Proving Temple's hypothesis for ¹Σ⁺, ³Σ⁺ and ³Π in CH⁵⁺ at R = 0.5 bohr

Two electrons move in the continuum around fixed nuclei: C and H are a distance R apart, where R = 0.5. In atomic units Ĥ = h₁ + h₂ + 1/r₁₂, with h = −∇²/2 − 6/r_C − 1/r_H. Energies omit the nuclear repulsion, 6/0.5 = 12. The point group is C∞v, of whose rotations about the z axis only multiples of 45° are used to sort the states. In each of the sectors ¹Σ⁺ (totally symmetric), ³Σ⁺ and ³Π (transforming like x), the levels are E₀ ≤ E₁ ≤ …, with each multiplet counted once. How much repulsion must a bound on E₁ keep for Temple's inequality to bound E₀?

Bounds are rounded outwards (lower ones and ρ down, upper ones up). Gaps and widths come from the printed numbers, and the gaps are rounded up.

For a normalized ψ of K symmetrized correlated Gaussians, λ = ⟨Ĥ⟩ is an upper bound and r = (Ĥ − λ)ψ is the residual. If λ < ρ ≤ E₁, then (Ĥ − E₀)(Ĥ − ρ) ≥ 0, which gives Temple's E₀ ≥ λ − ‖r‖²/(ρ − λ). Even with half its kinetic energy, h is certified to stay above −39. So with T the electrons' kinetic energy and any s > 0, Ĥ + c ≥ (T + s)/2 for c = 78 + s/2. Dividing the product by Ĥ + c discounts the residual's short wavelengths, and gives the weighted bound E₀ ≥ λ − μ(ρ + c)/(ρ − λ) for a certified μ ≥ 2⟨r|(T + s)⁻¹|r⟩. Both norms are rounded up far enough to cover the rounding of λ.

The states of h below −1.29 are counted by the eigenvalues above 1 of its Birman–Schwinger kernel. Expanding that in 1300 Sturmians, with a bound on the rest, shows that eigenvalue number 31 is at most 0.881, so there are only 30: 10×σ + 6×π + 3×δ + φ. Gaussian orbitals |i⟩ approximate those, and 3×π + 5×σ + δ more, marked °, allow for correlation. Bounds on their residuals prove h ≥ Σ eᵢ|i⟩⟨i| − 1.29(1 − P), where P projects on all 43. These are the main ones used below, with their radius about the centre of charge, their mean inverse distance from each kind of centre (which shows where they sit) and their e:

orbital | √⟨r²⟩ | ⟨1/r_C⟩ | ⟨1/r_H⟩ | e
1σ | 0.293 | 6.00 | 2.04 | −20.011
2σ | 0.769 | 1.79 | 2.35 | −6.573
1π | 0.833 | 1.62 | 1.32 | −5.765
3σ | 1.01 | 1.58 | 0.98 | −5.448
4σ | 1.9 | 0.78 | 0.91 | −2.829
2π | 1.6 | 0.78 | 0.80 | −2.740
3π | 2.0 | 0.74 | 0.65 | −2.617
6σ | 2.2 | 0.72 | 0.53 | −2.511
4π | 3.2 | 0.44 | 0.45 | −1.539
10σ | 3.8 | 0.41 | 0.33 | −1.441
7π° | 2.0 | 1.22 | 0.97 | −0.298
11σ° | 1.8 | 1.26 | 1.85 | −0.274
12σ° | 1.9 | 1.50 | 1.01 | −0.096
8π° | 1.1 | 1.88 | 1.76 | 0.594
14σ° | 0.51 | 4.34 | 2.43 | 10.979
15σ° | 0.44 | 10.40 | 1.91 | 16.854

Without repulsion a configuration has its bare energy, the sum of its e. A state with an electron outside P is only known to lie above −20.011 − 1.29 = −21.301, a ceiling on every bound from these orbitals. Bazley's projection restores part of the repulsion: by Cauchy–Schwarz, 1/r₁₂ is at least the operator that is (Q r₁₂ Q)⁻¹ on a set Q of configurations and 0 elsewhere, so that replacement lowers every level. A bound is set either by an eigenvalue of the matrix inside Q or by something left outside. Q starts from the lowest two configurations. Each later step adds the lowest one outside if that holds the bound down, and otherwise the one that gains most at that step. The first few give a certificate: with their bare energies D on a diagonal and a rounded matrix M ≥ Q r₁₂ Q, completing squares in D + M⁻¹ − x leaves as many negative ones as there are eigenvalues below x. That is done with the exact M⁻¹ and shown rounded, without terms under 0.0005, and rounding M and x can leave it a little below the table's row for the same configurations. The conclusions use each table's last row, and not these short certificates. Each table also shows how far below λ the two bounds on E₀ fall with that ρ, rounded up.

¹Σ⁺ has 15·16/2 (σ⊗σ) + 9·10/2 (π⊗π) + 4·5/2 (δ⊗δ) + 1·2/2 (φ⊗φ) = 176 configurations. With K = 128 (13 s), λ = −36.4134492, ‖r‖² = 6.43, s = 20, c = 88 and μ = 3.70×10⁻⁶.

added to Q | its bare energy | ρ set by | ρ | ρ − λ | Temple gap | weighted gap
nothing |  | 1σ 2σ | −26.584 | 9.8294492 | 0.655 | 0.0000232
(1σ)² | −20.011 − 20.011 = −40.022 | 1σ 2σ | −26.584 | 9.8294492 | 0.655 | 0.0000232
1σ 2σ | −20.011 − 6.573 = −26.584 | 1σ 3σ | −25.459 | 10.9544492 | 0.587 | 0.0000212
1σ 3σ | −20.011 − 5.448 = −25.459 | Q's matrix | −25.230 | 11.1834492 | 0.575 | 0.0000208
1σ 4σ | −20.011 − 2.829 = −22.840 | Q's matrix | −25.185 | 11.2284492 | 0.573 | 0.0000207
1σ 11σ° | −20.011 − 0.274 = −20.285 | Q's matrix | −25.150 | 11.2634492 | 0.571 | 0.0000207
1σ 14σ° | −20.011 + 10.979 = −9.032 | Q's matrix | −25.113 | 11.3004492 | 0.570 | 0.0000206
all 176 |  | Q's matrix | −24.951 | 11.4624492 | 0.561 | 0.0000204

Dropping the repulsion already gives ρ > λ. For the first three, with x = −25.233:

rows of M | rows of M⁻¹, to four decimals | diagonal of D + M⁻¹ − x
0.365  −0.060  −0.094 | 2.8425  0.2034  0.2691 | −11.9465
−0.060  0.751  0.066 | 0.2034  1.3544  −0.0745 | 0.0034
−0.094  0.066  0.943 | 0.2691  −0.0745  1.0925 | 0.8665

The quadratic form is about −11.947(v₁ − 0.017v₂ − 0.023v₃)² + 0.873(v₃ − 0.080v₂)² + 0.0012v₂². Outside Q nothing is below 1σ 4σ at −22.840, so E₁ ≥ −25.233, against the table's −25.230.

³Σ⁺ has 15·14/2 (σ⊗σ) + 9·8/2 (π⊗π) + 4·3/2 (δ⊗δ) = 147 configurations. With K = 256 (41 s), λ = −25.16016, ‖r‖² = 4.81, s = 20, c = 88 and μ = 1.42×10⁻⁵.

added to Q | its bare energy | ρ set by | ρ | ρ − λ | Temple gap | weighted gap
nothing |  | 1σ 3σ | −25.459 | −0.29884 | no bound | no bound
1σ 2σ | −20.011 − 6.573 = −26.584 | Q's matrix | −25.342 | −0.18184 | no bound | no bound
1σ 3σ | −20.011 − 5.448 = −25.459 | Q's matrix | −24.413 | 0.74716 | 6.44 | 0.00121
1σ 6σ | −20.011 − 2.511 = −22.522 | Q's matrix | −24.381 | 0.77916 | 6.18 | 0.00116
1σ 12σ° | −20.011 − 0.096 = −20.107 | Q's matrix | −24.358 | 0.80216 | 6.00 | 0.00113
1σ 10σ | −20.011 − 1.441 = −21.452 | Q's matrix | −24.335 | 0.82516 | 5.83 | 0.00110
1σ 15σ° | −20.011 + 16.854 = −3.157 | Q's matrix | −24.325 | 0.83516 | 5.76 | 0.00109
all 147 |  | Q's matrix | −24.277 | 0.88316 | 5.45 | 0.00103

In this order it takes two configurations to lift ρ above λ. For the first three, with x = −24.383:

rows of M | rows of M⁻¹, to four decimals | diagonal of D + M⁻¹ − x
0.806  −0.052  −0.007 | 1.2454  0.0710  0.0136 | −0.9556
−0.052  0.965  −0.272 | 0.0710  1.0805  0.1433 | 0.0045
−0.007  −0.272  2.054 | 0.0136  0.1433  0.5059 | 2.3669

The quadratic form is about 2.367(v₃ + 0.006v₁ + 0.061v₂)² − 0.956(v₁ − 0.073v₂)² + 0.0010v₂². Outside Q nothing is below 1σ 4σ at −22.840, so E₁ ≥ −24.383, against the table's −24.381.

³Π has 15·9 (σ⊗π) + 9·4 (π⊗δ) + 4·1 (δ⊗φ) = 175 configurations. With K = 128 (16 s), λ = −24.39126, ‖r‖² = 7.29, s = 20, c = 88 and μ = 5.13×10⁻⁵. This ψ also reaches ³Φ, which Bazley's bound puts above −21.301.

added to Q | its bare energy | ρ set by | ρ | ρ − λ | Temple gap | weighted gap
nothing |  | 1σ 2π | −22.751 | 1.64026 | 4.45 | 0.00205
1σ 1π | −20.011 − 5.765 = −25.776 | 1σ 2π | −22.751 | 1.64026 | 4.45 | 0.00205
1σ 2π | −20.011 − 2.740 = −22.751 | 1σ 3π | −22.628 | 1.76326 | 4.14 | 0.00191
1σ 3π | −20.011 − 2.617 = −22.628 | Q's matrix | −22.101 | 2.29026 | 3.19 | 0.00148
1σ 4π | −20.011 − 1.539 = −21.550 | Q's matrix | −22.084 | 2.30726 | 3.16 | 0.00147
1σ 7π° | −20.011 − 0.298 = −20.309 | Q's matrix | −22.073 | 2.31826 | 3.15 | 0.00146
1σ 8π° | −20.011 + 0.594 = −19.417 | Q's matrix | −22.056 | 2.33526 | 3.13 | 0.00145
all 175 |  | Q's matrix | −22.041 | 2.35026 | 3.11 | 0.00144

Dropping the repulsion already gives ρ > λ. For the first three, with x = −22.102:

rows of M | rows of M⁻¹, to four decimals | diagonal of D + M⁻¹ − x
0.834  −0.065  −0.237 | 1.2471  0.0457  0.1564 | −2.4269
−0.065  1.533  0.070 | 0.0457  0.6551  −0.0187 | 0.0061
−0.237  0.070  1.869 | 0.1564  −0.0187  0.5556 | 0.0296

The quadratic form is about −2.427(v₁ − 0.019v₂ − 0.064v₃)² + 0.0397(v₃ − 0.398v₂)² + 0.0007v₂². Outside Q nothing is below 1σ 4π at −21.550, so E₁ ≥ −22.102, against the table's −22.101.

Below, E₀ is enclosed by λ and the smallest gap. Separate Ritz calculations bound E₁ from above. The width of E₀'s enclosure is given relative to the ionization energy (the ion's ground energy, from a separate trial function, less this level's upper bound: −20.008 + 36.413 = 16.405 for ¹Σ⁺, −20.008 + 25.160 = 5.152 for ³Σ⁺, −20.008 + 24.391 = 4.383 for ³Π).

sector | leading configurations of E₀ → E₁ (uncertified) | E₀ | width | E₁ | E₁ − E₀
¹Σ⁺ | (1σ)² (99%) → 1σ 2σ (96%) | [−36.4134696, −36.4134492] | 0.00012% | [−24.951, −24.883] | [11.462, 11.531]
³Σ⁺ | 1σ 2σ (98%) → 1σ 3σ (97%) | [−25.16119, −25.16016] | 0.020% | [−24.277, −24.263] | [0.883, 0.899]
³Π | 1σ 1π (98%) → 1σ 2π (93%) | [−24.39270, −24.39126] | 0.033% | [−22.041, −22.017] | [2.350, 2.376]

The second Ritz value of ψ's Gaussians, −24.641 in ¹Σ⁺ and −21.950 in ³Π, is above E₁ and would be a false ρ. The lowest triplet is ³Σ⁺, as the same methods give ³Π ≥ −24.39270, ³Δ ≥ −21.996 and at least −21.301 in every other sector.